Local-energy lower bounds in the M = 0⁺ sector of charges −2, −1, +4 with masses 4, 1, 1 in a plane

Particles 1, 2 and 3 have charges −2, −1, +4 and masses 4, 1, 1, and move in a continuous plane, with 1/r potentials. With ħ = 1,
H = p₁²/8 + p₂²/2 + p₃²/2 − 8/r₁ − 4/r₂ + 2/r₁₂,
where r₁ and r₂ are measured from particle 3 and p₃ = −p₁ − p₂.
The M = 0⁺ sector has angular momentum 0 and even parity under reflection. Its continuum starts at E∞ = −102.4, the 1s energy of the pair (1, 3), whose reduced mass is 0.8. Bound the bottom E₁ of its spectrum from below without knowing any higher level, with gaps relative to the binding energy B = E∞ − E₁.

Bounds and the final range are rounded outwards (lower ends down, upper ends up). Gaps come from the printed numbers.

Barta's inequality. Take φ = exp(−S), which needn't be normalizable. Writing ψ = φf gives ⟨H⟩ = ∫ |φ|² Σᵢ|∇ᵢf|²/(2mᵢ) + ⟨Hφ/φ⟩, so E₁ is at least the infimum of the local energy Hφ/φ = V + Σᵢ(ΔᵢS − |∇ᵢS|²)/(2mᵢ). The poles of the potential V cancel if S's slope in each distance is exactly that pair's reduced mass times its attraction, divided by ½ (in a plane), here 0.8 × 8/0.5, 0.5 × 4/0.5 and −0.8 × 2/0.5. That gives S₀ = 12.8r₁ + 4r₂ − 3.2r₁₂ and, with θᵢ the angle at particle i,
Hφ/φ = −124.8 + 10.24 cos θ₁ + 12.8 cos θ₂ − 51.2 cos θ₃.
This is least on a straight line, since a stationary triangle would need all three cosines' coefficients to share a strict sign. With particle 1, 2 or 3 in the middle it is −173.44, −178.56 or −50.56, so E₁ ≥ −178.56. Dropping the repulsion and p₃² gives −544, which is worse. From above, 140 Hylleraas terms give E₁ ≤ −108.949, which sets the scale B ≈ 6.549.

Cubic corrections. Take S = S₀ + P/(ℓ² + r₁² + r₂²) with ℓ = 0.2, where the cubic P leaves those slopes unchanged wherever two particles meet. Hφ/φ is concave in P, so the best P solves a convex problem. Its terms were dropped one at a time, always the one least missed on a sample of triangles. The table admits them in the reverse order, and gives the best bound so far:
term added | E₁ ≥ | gap/B
r₁₂² | −178.56 | 11
r₁³ | −173.6 | 9.9
r₂(r₁² − r₁₂²) | −149.3 | 6.2
r₂³ | −146.9 | 5.8
[r₁r₂(r₁ + r₂ − r₁₂) + r₁₂(r₁² + r₂²)/2] | −145.3 | 5.6
r₁(r₂² − r₁₂²) | −145.1 | 5.5
r₁₂³ | −136.3 | 4.2
r₁² | −135.3 | 4.0
r₂² | −134 | 3.8
r₁₂(r₁² − r₂²) | −134 | 3.8
With all the terms, ℓ = 0.03 gives −157.7, ℓ = 0.07 gives −145.9 and ℓ = 0.6 gives −144.5.

Certificates. Clearing denominators turns Hφ/φ − E into a polynomial of degree 11, and its Bernstein coefficients are checked to be nonnegative on boxes of size and shape that cover all triangles, however large. With P's coefficients rounded, which can cost a little,
P = 0.92r₁₂² − 3.5r₁³ − 1.1r₂(r₁² − r₁₂²) proves E₁ ≥ −149.5;
P = 0.84r₁₂² − 3.1r₁³ − 0.66r₂³ − 0.68r₂(r₁² − r₁₂²) proves E₁ ≥ −147.1;
P = 0.3r₁² + 0.13r₂² + 0.84r₁₂² − 5.3r₁³ − 2.9r₂³ − 2.3r₁₂³ − 2.4r₁(r₂² − r₁₂²) − 3.6r₂(r₁² − r₁₂²) + 4.3[r₁r₂(r₁ + r₂ − r₁₂) + r₁₂(r₁² + r₂²)/2] proves E₁ ≥ −135. On a few triangles, the local energy of S₀ compares as follows with that for the last P, whose three parts use the unrounded slopes:
r₁, r₂, r₁₂ | Hφ/φ for S₀ | S's three slopes | V | terms linear in S | quadratic term | Hφ/φ
0.07, 0.35, 0.28 | −173 | 12.9, 0.374, 2.16 | −119 | 120 | −105 | −104
0.14, 0.07, 0.07 | −179 | 10.1, 4.35, −0.461 | −86 | 108 | −128 | −106
0.14, 0.21, 0.28 | −94 | 10.5, 2.10, 2.12 | −69.048 | 24.606 | −78.345 | −122.787
0.14, 0.7, 0.7 | −116 | 12.8, 0.335, 1.29 | −60 | 54 | −104 | −110
0.21, 0.28, 0.35 | −108 | 9.56, 2.13, 1.79 | −47 | 14 | −69 | −102
0.28, 0.35, 0.07 | −173 | 10.8, 3.13, −1.69 | −11 | 22 | −118 | −107
0.35, 0.14, 0.28 | −153 | 6.76, 5.12, 1.07 | −44 | 53 | −78 | −69
0.42, 0.56, 0.7 | −108 | 9.22, 2.60, 0.707 | −23 | 4 | −63 | −82

What holds the cubic bound down at ℓ = 0.2. The dual optimum (uncertified) is a distribution over the triangles where Hφ/φ is least. Each row merges nearby triangles and shows the heaviest:
weight | r₁, r₂, r₁₂
38% | 0.084, 0.196, 0.251
19% | infinitely large, as 1.00 : 1.00 : ≈ 0 (flat)
16% | 0.012, 0.129, 0.117 (flat)
15% | 0.0642, 0.0642, ≈ 0 (flat)
8% | 0.0870, ≈ 0, 0.0870 (flat)
3% | infinitely large, as ≈ 0 : 1.00 : 1.00 (flat)
1% | all others

Higher degrees. Take S = S₀ + P/(ℓ² + r₁² + r₂²)ⁿ, with P of degree 2n + 1 and ℓ from a coarse scan:
n | coefficients | ℓ | E₁ ≥ | gap/B | seconds
1 | 10 | 0.2 | −134 | 3.8 | 0.7
2 | 40 | 0.2 | −113.06 | 0.63 | 5
3 | 98 | 0.1 | −109.786 | 0.13 | 30
So −109.786 ≤ E₁ ≤ −108.949. The binding energy lies between 6.549 and 7.386.